The best order of 7 unequal inverse-square repellers in a linear harmonic trap

7 classical particles move on the x axis: 5 of kind A (charge q = 1, trap energy 1.5x²) and 2 of kind B (charge q = 4, trap energy 0.5x²). A pair at distance r adds qq′/r². Find the order in the ground state, and enclose its energy E₀.

Bounds, including the cost of other orders, are rounded outwards (lower ones down, upper ones up), and the closest rival's energy down and its slack up. Percentages come from the printed bounds.

Clusters first. Write each trap energy as kx²/2. The k total 17, so Lagrange's identity bounds the trap energy below by Σ_pairs kk′r²/34, and each pair can be minimized alone.
pair | number | energy | best r | minimum
AA | 10 | (9/34)r² + 1/r² | 1.394 | 1.0290
AB | 10 | (3/34)r² + 4/r² | 2.595 | 1.1882
BB | 1 | (1/34)r² + 16/r² | 4.829 | 1.3720
So E₀ ≥ 23.54. The sum of a triple's three such pair energies has the minimum (certified as below) AAA 3.781 (×10), AAB 3.692 (×20), BAB 3.757 (×5). Each pair lies in 5 triples, and dividing the total by 5 gives E₀ ≥ 26.08. The 35 clusters of 4, divided by 10, give 28.25. The 21 clusters of 5, divided by 10, give 30.17.

In a fixed order each pair energy is convex in x′ − x, so it lies above its tangent at trial positions, a constant force 2qq′/r³. The particles then decouple. With G the net force on one from the others, minimizing kx²/2 − Gx gives E ≥ E_trial − Σ (kx − G)²/(2k) for that whole order. Take BAAAAAB at −3.1, −1.4, −0.7, 0, 0.7, 1.4, 3.1. For each later particle, a row gives the distance, the pair energy and the force on that particle.
B₁ | 1.7, 1.384, 1.628 | 2.4, 0.694, 0.579 | 3.1, 0.416, 0.269 | 3.8, 0.277, 0.146 | 4.5, 0.198, 0.088 | 6.2, 0.416, 0.134
A₂ | 0.7, 2.041, 5.831 | 1.4, 0.51, 0.729 | 2.1, 0.227, 0.216 | 2.8, 0.128, 0.091 | 4.5, 0.198, 0.088
A₃ | 0.7, 2.041, 5.831 | 1.4, 0.51, 0.729 | 2.1, 0.227, 0.216 | 3.8, 0.277, 0.146
A₄ | 0.7, 2.041, 5.831 | 1.4, 0.51, 0.729 | 3.1, 0.416, 0.269
A₅ | 0.7, 2.041, 5.831 | 2.4, 0.694, 0.579
A₆ | 1.7, 1.384, 1.628
particle | G | kx | slack
B₁ | −2.844 | −3.1 | 0.033
A₂ | −5.327 | −4.2 | 0.21
A₃ | −0.512 | −2.1 | 0.42
A₄ | 0 | 0 | 0
A₅ | 0.512 | 2.1 | 0.42
A₆ | 5.327 | 4.2 | 0.21
B₇ | 2.844 | 3.1 | 0.033
The rows' pair energies sum to 3.385 + 3.104 + 3.055 + 2.967 + 2.735 + 1.384, and the trap adds 16.960. The minimum for BAAAAAB is therefore in [32.26, 33.59].

trial for BAAAAAB | lower | upper | gap/E₀
equal spacing 1 from −3, matched to the equilibrium | −52 | 42 | 280%
equilibrium rounded to 0.1 | 32.2 | 33.6 | 4.2%
equilibrium rounded to 0.01 | 33.5249 | 33.5265 | 0.0048%
equilibrium rounded to 0.001 | 33.526168 | 33.526203 | 0.00010%
Measured from the final upper bound, the cluster bounds leave 30%, 22%, 16% and 10%.

The closest rival, AAAAABB, taken at −1.85, −1.09, −0.41, 0.25, 0.95, 2.2, 4.25, has the unbalanced forces −0.139, 0.121, −0.02, 0.219, −0.216, 0.056, −0.021, so it can't go below its energy less its slack, 40.140 − 0.024 = 40.116. Certifying all 12 orders (up to reflection) at their equilibria, in interval arithmetic, took 0.01 s.
rank | order | spacings | E, at least
1 | BAAAAAB | 1.64, 0.74, 0.68, 0.68, 0.74, 1.64 | 33.526200
2 | AAAAABB | 0.77, 0.68, 0.66, 0.69, 1.25, 2.05 | 40.13
3 | ABAAAAB | 1.03, 1.08, 0.67, 0.66, 0.73, 1.64 | 43.24
4 | AAAABAB | 0.75, 0.67, 0.65, 1.01, 1.02, 1.66 | 46.16
5 | AABAAAB | 0.73, 0.95, 0.97, 0.66, 0.72, 1.64 | 47.40
6 | AAABAAB | 0.74, 0.66, 0.95, 0.96, 0.71, 1.64 | 48.29
7 | ABAAABA | 1.01, 1.07, 0.65, 0.65, 1.07, 1.01 | 53.56
8 | AABAABA | 0.72, 0.93, 0.97, 0.65, 1.07, 1.00 | 58.33
9 | AAAABBA | 0.74, 0.65, 0.63, 0.97, 1.46, 0.96 | 59.23
10 | AAABABA | 0.73, 0.65, 0.92, 0.96, 1.08, 0.98 | 60.02
11 | AABABAA | 0.71, 0.91, 0.98, 0.98, 0.91, 0.71 | 63.78
12 | AAABBAA | 0.71, 0.63, 0.90, 1.34, 0.89, 0.70 | 66.58
The first equilibrium's energy is at most 33.526201. So 33.526200 ≤ E₀ ≤ 33.526201, and the ground state is BAAAAAB. Any inequivalent order costs at least 6.6 more, about 20% of E₀.